The low levels of HeH₇⁸⁺ as a centred pentagonal bipyramid

Nucleus 1 (charge 2) is at (0,0,0); nuclei 2–6 (charge 1) are at height z = 0, 2.5 from the z axis, at azimuths 0°, 72°, …, 288°; nucleus 7 (charge 1) is at (0,0,3); nucleus 8 (charge 1) is at (0,0,−3). They are held fixed. An electron in ℝ³, at distances r₁, …, r₈ from them, has H = −½Δ − 2/r₁ − 1/r₂ − … − 1/r₈ in atomic units. Which levels lie below −2.42, and in what order?

Bounds are rounded outwards (lower ones down, upper ones up). Gaps come from the printed bounds.

The point group D₅h makes the sites within {2–6} and {7,8} equivalent. Its 8 symmetry sectors are named here by a function that belongs to each, about the centroid, (s) being the invariant one and φ the azimuth; (x,y), (xy), (xz) and (xyz) are 2-fold. The second level of (s) is called 2(s). One s orbital on each of the 8 sites spans 3×(s), (x,y), (z) and (xy), and the 24 p orbitals span 2×(s), 4×(x,y), 3×(z), 2×(xy), 2×(xz), (xyz) and (sin 5φ).

The table gives the distances Rᵢⱼ and, from their unrounded values, the potential of the other charges Zⱼ and ⟨H⟩ (rounded up) in each nucleus's own 1s orbital.
site | to 1 | to 2 | to 3 | to 4 | to 5 | to 6 | to 7 | to 8 | Σ Zⱼ/Rᵢⱼ | 1s energy
1 | 0 | 2.5 | 2.5 | 2.5 | 2.5 | 2.5 | 3 | 3 | 2.67 | −4.66
2 | 2.5 | 0 | 2.94 | 4.76 | 4.76 | 2.94 | 3.91 | 3.91 | 2.41 | −2.88
7 | 3 | 3.91 | 3.91 | 3.91 | 3.91 | 3.91 | 0 | 6 | 2.11 | −2.60

By Birman–Schwinger, the levels below −(2.2)²/2 are as many as the eigenvalues above 2.2 of Σ ZᵢPᵢₙ/n, where Zᵢ is site i's charge and Pᵢₙ projects on its shell n of Sturmians (hydrogen orbitals with exponent 2.2) in the inner product of −½Δ + 2.42. Past shell N, replacing 1/n by 0 can only lower that count, and by 1/(N+1) only raise it. The larger count is finite once 9/(N+1) < 2.2, from N = 4 on. Interval arithmetic gives these numbers of levels in each sector, and of states in all:
N | (s) | (x,y) | (z) | (xy) | others | states | time
2 | ≥0 | ≥0 | ≥0 | ≥0 | ≥0 | ≥0 | 20 ms
3 | ≥1 | ≥0 | ≥0 | ≥0 | ≥0 | ≥1 | 30 ms
4 | 1–6 | 0–3 | 0–3 | 0–2 | 0–1 | 1–21 | 90 ms
6 | 2–3 | 1 | 1–2 | 0–1 | 0 | 5–9 | 0.1 s
8 | 3 | 1 | 1 | 1 | 0 | 8 | 0.2 s
So exactly 8 states, not counting spin, lie below −2.42.

Moving the exponent from 2.2 until a count changes encloses each level E.
level | N=4 (0.3 s) | N=8 (0.4 s) | N=15 (5.7 s) | functions | last gap/(−E)
1(s) | [−5.83, −3.38] | [−4.79, −4.51] | [−4.688, −4.639] | 665 | 1%
2(s) | [−3.69, −1.90] | [−3.13, −2.97] | [−3.072, −3.046] | 665 | 0.9%
3(s) | [−3.42, −1.66] | [−2.683, −2.585] | [−2.652, −2.640] | 665 | 0.5%
1(x,y) | [−3.60, −2.22] | [−3.183, −3.143] | [−3.1702, −3.1655] | 1064 | 0.1%
1(z) | [−3.44, −2.17] | [−3.003, −2.973] | [−2.9948, −2.9920] | 585 | 0.09%
1(xy) | [−3.47, −1.59] | [−2.74, −2.62] | [−2.699, −2.686] | 1055 | 0.5%
Of 12 pairs of levels in different sectors, these columns order 0, 10 and 12. N = 15 proves 1(s) < 1(x,y) < 2(s) < 1(z) < 1(xy) < 3(s). For the ground level, the first table's −4.66 is a better ceiling.

The first excitation, to 1(x,y), costs between 1.48 and 1.53.

With all lengths times 0.5, N = 15 gives 1(s) in [−7.289, −7.278], 1(x,y) in [−5.0952, −5.0920], 2(s) in [−4.354, −4.338], 1(z) in [−4.8431, −4.8410], 1(xy) in [−3.7445, −3.7390] and 3(s) in [−3.8687, −3.8623]. So on the way 2(s) crosses 1(z) and 1(xy) crosses 3(s).